Three electrons in a tilted lattice of five wells, in one dimension

Three electrons (ħ = m = 1) move in the continuum between hard walls at x = ±5, in the potential v(x) = −cos(πx) + 0.2x. They have the softened Coulomb repulsion w(r) = 0.5/√(r² + 0.0625). E is the lowest doublet, and E′ the lowest quartet.

Bounds, including those on w, one-electron levels and Onsager's cost, are rounded outwards (lower ones down, upper ones up). Gaps come from the printed numbers.

The lowest one-electron levels are:
orbital | free wavenumber | energy to first order in v | certified at least
1 | (1/10)π | 0.049 + 0 | −0.505
2 | (1/5)π | 0.197 + 0 | −0.101
3 | (3/10)π | 0.444 + 0 | 0.248
4 | (2/5)π | 0.790 + 0 | 0.643
Dropping w gives E ≥ −2 × 0.505 − 0.101 = −1.111, and w ≥ w(10) ≥ 0.049 for each of three pairs raises that to −0.964.

Onsager: w is positive definite, so the three electrons with countercharges 0.6, 0.6 and 0.4 at −4, −2.25 and 0.25 have energy ≥ 0, self-terms included. In place of their repulsion, v gains 0.6w(|x + 4|) + 0.6w(|x + 2.25|) + 0.4w(|x − 0.25|), at a cost of ½(3 + 0.6² + 0.6² + 0.4²)w(0) + 0.36w(1.75) + 0.24w(2.5) + 0.24w(4.25) ≤ 4.058. The new levels give E ≥ 2 × 0.456 + 0.660 − 4.058 = −2.486, worse than dropping w.

A preliminary trial state gives E ≤ 0.07. Bazley's inequality w ≥ P[P(w + c)⁻¹P]⁻¹P − c holds for any projection P and shift c > 0. If P keeps the orbital products with energy under the cutoff 0.07 + 3c, all others stay at or above 0.07, and a finite matrix gives the bound. Projected singly, the pairs in the orbitals (1,1,2), even or odd under exchange, would trade means for harmonic means:
pair | number | ⟨w⟩ | 1/⟨1/(w + 0.2)⟩ − 0.2
(1,1) even | 1 | 0.749 | 0.509
(1,2) odd | 1.5 | 0.534 − 0.273 ≈ 0.261 | 0.232
(1,2) even | 0.5 | 0.534 + 0.273 ≈ 0.807 | 0.501
First order is about −1.111 + 0.749 + 1.5 × 0.261 + 0.5 × 0.807 ≈ 0.433. The cutoff 0.67 keeps 17 doublets and gives −0.005. The best trial state's main configurations in the first eight orbitals have these uncertified weights.
orbitals | energy | in that matrix's lowest state | in the best trial state
(1,1,3) | −2 × 0.505 + 0.248 = −0.762 | 0.4017 | 0.4363
(1,1,2) | −2 × 0.505 − 0.101 = −1.111 | 0.4864 | 0.4016
(2,2,3) | −2 × 0.101 + 0.248 = 0.046 | 0.0462 | 0.0656
(1,2,2) | −0.505 − 2 × 0.101 = −0.707 | 0.0345 | 0.0381
(1,1,4) | −2 × 0.505 + 0.643 = −0.367 | 0.0102 | 0.0175
(2,3,3) | −0.101 + 2 × 0.248 = 0.395 | 0.0080 | 0.0114
(1,2,3) | −0.505 − 0.101 + 0.248 = −0.358 | 0.0052 | 0.0097
all others | – | 0.0078 | 0.0198

Rayleigh–Ritz gives upper bounds, and gaps are relative to w's effect, 1.17.
c | cutoff | states | lower | upper | gap
0.2 | 0.67 | 17 | −0.005 | 0.084 | 7.6%
0.7 | 2.17 | 49 | 0.031 | 0.071 | 3.4%
1.5 | 4.57 | 136 | 0.048 | 0.064 | 1.4%
3 | 9.07 | 373 | 0.0562 | 0.0610 | 0.41%
7 | 21.07 | 1391 | 0.05926 | 0.06009 | 0.071%
At the fixed cutoff 9.07, c = 0.15 gives 0.0433, c = 1.5 gives 0.0534, c = 3 gives 0.0562 and c = 3.3 gives only the omitted states' 9.07 − 3 × 3.3 = −0.83. Altogether 0.05926 ≤ E ≤ 0.06009.

The same method encloses the other state.
state | bound without w | main orbitals and weight | lower | upper | minus E
lowest quartet | −0.358 | (1,2,3), 91% | 0.288555 | 0.288591 | [0.228465, 0.229331]

Other repulsions give:
w | E | E′ − E
0.05/√(r² + 0.0625) | [−0.95916, −0.95887] | [0.66960, 0.66990]
0.125/√(r² + 0.0625) | [−0.7461, −0.7447] | [0.55610, 0.55752]
0.25/√(r² + 0.0625) | [−0.4335, −0.4300] | [0.40546, 0.40900]
0.75/√(r² + 0.0625) | [0.4414, 0.4455] | [0.13522, 0.13946]